A sum of squares for a compass model on an infinite diamond chain

Each site has a spin ½ with Pauli matrices X, Y, Z, and a string is a product of these. H is the sum of h over all shifts of the site numbers by multiples of 3. Enclose the ground-state energy per cell, e₀, for
  (a) h = Y₁Y₂ + X₁X₃ + 3Z₂Z₃ + X₂X₄ + Z₃Z₄
  (b) h = −4Y₁Y₂ − 4Z₁Z₃ − X₂X₃ − Z₂Z₄ − X₃X₄

Bounds are rounded outwards (lower ones down, upper ones up). Unless stated otherwise, percentages come from the rounded numbers as printed.

(a) Giving each term its own lowest eigenvalue, e₀ ≥ −7. The aim is to write the energy as a constant plus squares A†A, whose means cannot be negative. H is unchanged by shifts. Average the ground state over them, and write ≃ between operators that then have equal means. In A†A, two strings with real coefficients leave a cross term only if they commute, and a relative factor i reverses that. Take
  A₁ = 9 + 10Z₂Z₃ − 2iY₁X₂Z₃ + 3iX₁Z₂Y₃ + iY₂Z₃X₄
    A₁†A₁ = 195 + 180Z₂Z₃ + 40Y₁Y₂ + 60X₁X₃ + 20X₂X₄ + 6X₁X₂X₃X₄
  A₂ = 3Z₃ + 4Z₄ + 2iX₂Y₄ − iX₄Y₅
    A₂†A₂ = 30 + 24Z₃Z₄ + 16X₂X₄ + 8Y₄Y₅ ≃ 30 + 24Z₃Z₄ + 16X₂X₄ + 8Y₁Y₂
Let W = 2A₁†A₁ + 5A₂†A₂, and compare it with the energy term by term:
operator | coefficient in W | in 120h
Y₁Y₂ | 2·40 + 5·8 = 120 | 120
X₁X₃ | 2·60 = 120 | 120
Z₂Z₃ | 2·180 = 360 | 360
X₂X₄ | 2·20 + 5·16 = 120 | 120
Z₃Z₄ | 5·24 = 120 | 120
X₁X₂X₃X₄ | 2·6 = 12 | 0
1 | 2·195 + 5·30 = 540 | 0
So 120h ≃ W − 540 − 12X₁X₂X₃X₄. As ⟨W⟩ ≥ 0 and no string's mean exceeds 1 in size, e₀ ≥ (−540 − 12)/120 = −23/5 = −4.6.

For an upper bound, start from the uniform mixture with Z₂Z₃ = Z₃Z₄ = −1, repeated every three sites. With c = cos θ and s = sin θ, U = exp(iθG/2) has U†PU = cP + i·sPG if P anticommutes with G. Apply U, with all its repeats, in turn for
  G = Z₃X₄Y₅, c₁ = 24/25, s₁ = 7/25
  G = Y₂Z₃X₄, c₂ = 40/41, s₂ = −9/41
  G = X₁Z₂Y₃, c₃ = 40/41, s₃ = −9/41
Only products of the fixed strings have nonzero means in the starting state, so ⟨Y₁Y₂⟩ = −s₁c₂ = −56/205, ⟨X₁X₃⟩ = c₁c₂s₃ = −1728/8405, ⟨Z₂Z₃⟩ = −c₁c₂c₃ = −1536/1681, ⟨X₂X₄⟩ = c₁s₂c₃ = −1728/8405, ⟨Z₃Z₄⟩ = −c₁c₂c₃² = −61440/68921. This gives ⟨h⟩ = −56/205 − 1728/8405 + 3·(−1536/1681) − 1728/8405 − 61440/68921 ≤ −4.3170.

Hence −4.6 ≤ e₀ ≤ −4.3170, a gap of 6.6% of the trial energy's depth below the spectrum's mean (at 0). A ring of 12 sites gives −4.360 (uncertified). Of the unrounded lower bound's slack in that ring, in shares rounded to add up, the squares in turn hold 19%, 50%, and the leftover terms 31%.

(b) Term by term, e₀ ≥ −11. Average as before. Take
  A₁ = 4 − 5Z₁Z₃ − 3iX₁Y₂Z₃ + iZ₁X₂Y₃
    A₁†A₁ = 51 − 40Z₁Z₃ − 30Y₁Y₂ − 10X₂X₃
  A₂ = 5 − 3Z₂Z₄ − 3X₃X₄ − 3Y₄Y₅
    A₂² = 52 − 30Z₂Z₄ − 30X₃X₄ − 30Y₄Y₅ ≃ 52 − 30Z₂Z₄ − 30X₃X₄ − 30Y₁Y₂
Let W = 3A₁†A₁ + A₂²:
operator | in W | in 30h
Y₁Y₂ | 3·(−30) − 30 = −120 | −120
Z₁Z₃ | 3·(−40) = −120 | −120
X₂X₃ | 3·(−10) = −30 | −30
Z₂Z₄ | −30 | −30
X₃X₄ | −30 | −30
1 | 3·51 + 52 = 205 | 0
So 30h ≃ W − 205. As ⟨W⟩ ≥ 0, e₀ ≥ −41/6 ≥ −6.8334.

For an upper bound, start from the uniform mixture with Z₁Z₃ = Z₂Z₄ = 1, repeated every three sites. Apply U, with all its repeats, in turn for
  G = X₁Y₂Z₃, c₁ = 4/5, s₁ = 3/5
  G = Z₁X₂Y₃, c₂ = 40/41, s₂ = −9/41
Then ⟨Y₁Y₂⟩ = s₁ = 3/5, ⟨Z₁Z₃⟩ = c₁c₂ = 32/41, ⟨X₂X₃⟩ = −c₁s₂ = 36/205, ⟨Z₂Z₄⟩ = c₁²c₂ = 128/205, ⟨X₃X₄⟩ = 0. This gives ⟨h⟩ = −4·(3/5) − 4·(32/41) − 36/205 − 128/205 = −1296/205 ≤ −6.3219.

Hence −6.8334 ≤ e₀ ≤ −6.3219, a gap of 8.1% of the trial energy's depth below the spectrum's mean (at 0). A ring of 12 sites gives −6.402. The squares hold 14%, 86%.